A Delsarte–Yudin test of the axes through a Reed–Solomon code of length 3 and dimension 3 over GF(4) as a ground state of exp(−r²) on ℝP⁸

N = 64 undirected axes in ℝ⁹ act as classical particles. Two at an angle θ have the distance r = sin θ. The energy E sums exp(−r²) over all 2016 pairs, and E₀ is its minimum. The candidate is the axes through the values of all polynomials of degree below 3 over GF(4) at 3 fixed points, with each symbol replaced by a vertex of a regular tetrahedron centred at 0 and the whole vector normalized.

Bounds are rounded outwards (lower ones down, upper ones up). Unlike other decimals, differences from a bound (also as percentages) use its printed value.

Words that differ in w places have the inner product 1 − (4/9)w. Any 3 symbols determine a word, so inclusion–exclusion counts its partners as 9 at w = 1, 27 at w = 2, 27 at w = 3. For axes these inner products are squared.

With t = cos²θ, a pair has f(t) = exp(t − 1). The zonal polynomials of ℝP⁸ are P₁ = (9t − 1)/8, P₂ = (143t² − 66t + 3)/80, P₃ = (221t³ − 195t² + 39t − 1)/64, P₄ = (969t⁴ − 1292t³ + 510t² − 60t + 1)/128, P₅ = (37145t⁵ − 66861t⁴ + 40698t³ − 9690t² + 765t − 9)/2048, … Decimals are calculated from unrounded values, and then rounded.
t | partners n | f | P₁ | P₂ | P₃ | P₄ | P₅
1/81 | 27 | 0.3724493 | −1/9 | 181/6561 | −4549/531441 | 0.0026139 | −0.00046749
1/9 | 27 | 0.4111123 | 0 | −13/405 | 14/729 | −17/2187 | 76/59049
25/81 | 9 | 0.5008954 | 2/9 | −1537/32805 | −8644/531441 | 0.014616 | −0.0010154
So E/N = ½ Σ n f = 12.83211. The candidate's structure factors S_k = 1 + Σ n P_k are S₁ = 0, S₂ = 1664/3645, S₃ = 67376/59049, S₄ = 0.99224, S₅ = 1.0130, so it's a 1-design. Any configuration's S_k are sums of squares, and for h = Σ c_k P_k,
2E/N = 64c₀ − h(1) + Σ n (f − h) + Σ_(k≥1) c_k S_k.
A bound needs h ≤ f and c₁, c₂, … ≥ 0.

Interpolating f at its own 1/81, 1/81, 1/9, 1/9, 25/81, 25/81 gives Newton coefficients 0.3724493, 0.3724493, 0.1925099, 0.06523317, 0.01714655, 0.003544455, and h = 0.4151364 + 0.4169928 P₁ + 0.1396195 P₂ + 0.02496089 P₃ + 0.002847628 P₄ + 0.0001954245 P₅. It proves E₀/N ≥ 12.7844, and misses the candidate by (c₂S₂ + c₃S₃ + c₄S₄ + c₅S₅)/2 ≈ 0.048.

In an ideal 2-design, the 63 partners would have Σt = 55/9, Σt² = 31/33. Radau quadrature puts them at 0 and the root of 605t − 93, that is at 0, 0.1537, with weights 23.24, 39.76. Let h touch f nearby. The divided differences of f at 0, 1/5, 1/5 are
order 0: 0.3678794, 0.449329, 0.449329
order 1: 0.4072476, 0.449329
order 2: 0.2104067
Newton's products expand as
t = 1/9 + (8/9) P₁
t(t − 1/5) = 4/495 + (136/585) P₁ + (80/143) P₂
So h = 0.4148294 + 0.410913 P₁ + 0.1177101 P₂. The slack f − h = t(t − 1/5)² f⁽³⁾(ξ)/6 is nonnegative, like every derivative of f. Hence E₀/N ≥ (64c₀ − h(1))/2 ≈ (64 × 0.4148294 − 0.9434525)/2, and
12.8028 ≤ E₀/N ≤ 12.8322.

These bounds differ by 0.0294, which is 12% of the 0.245 saved over random positions. Of the slack, 1.4% comes from t = 1/81, 2.8% from t = 1/9, 4.1% from t = 25/81 and 91.7% from S₂. The candidate is not a ground state: numerical descent reaches a verified E/N ≤ 12.8040, which is below the candidate's E/N by 0.0281, or 96% of the gap. So 12.8028 ≤ E₀/N ≤ 12.8040.

Lower degrees give 12.768 (degree 1, contacts at 0.097).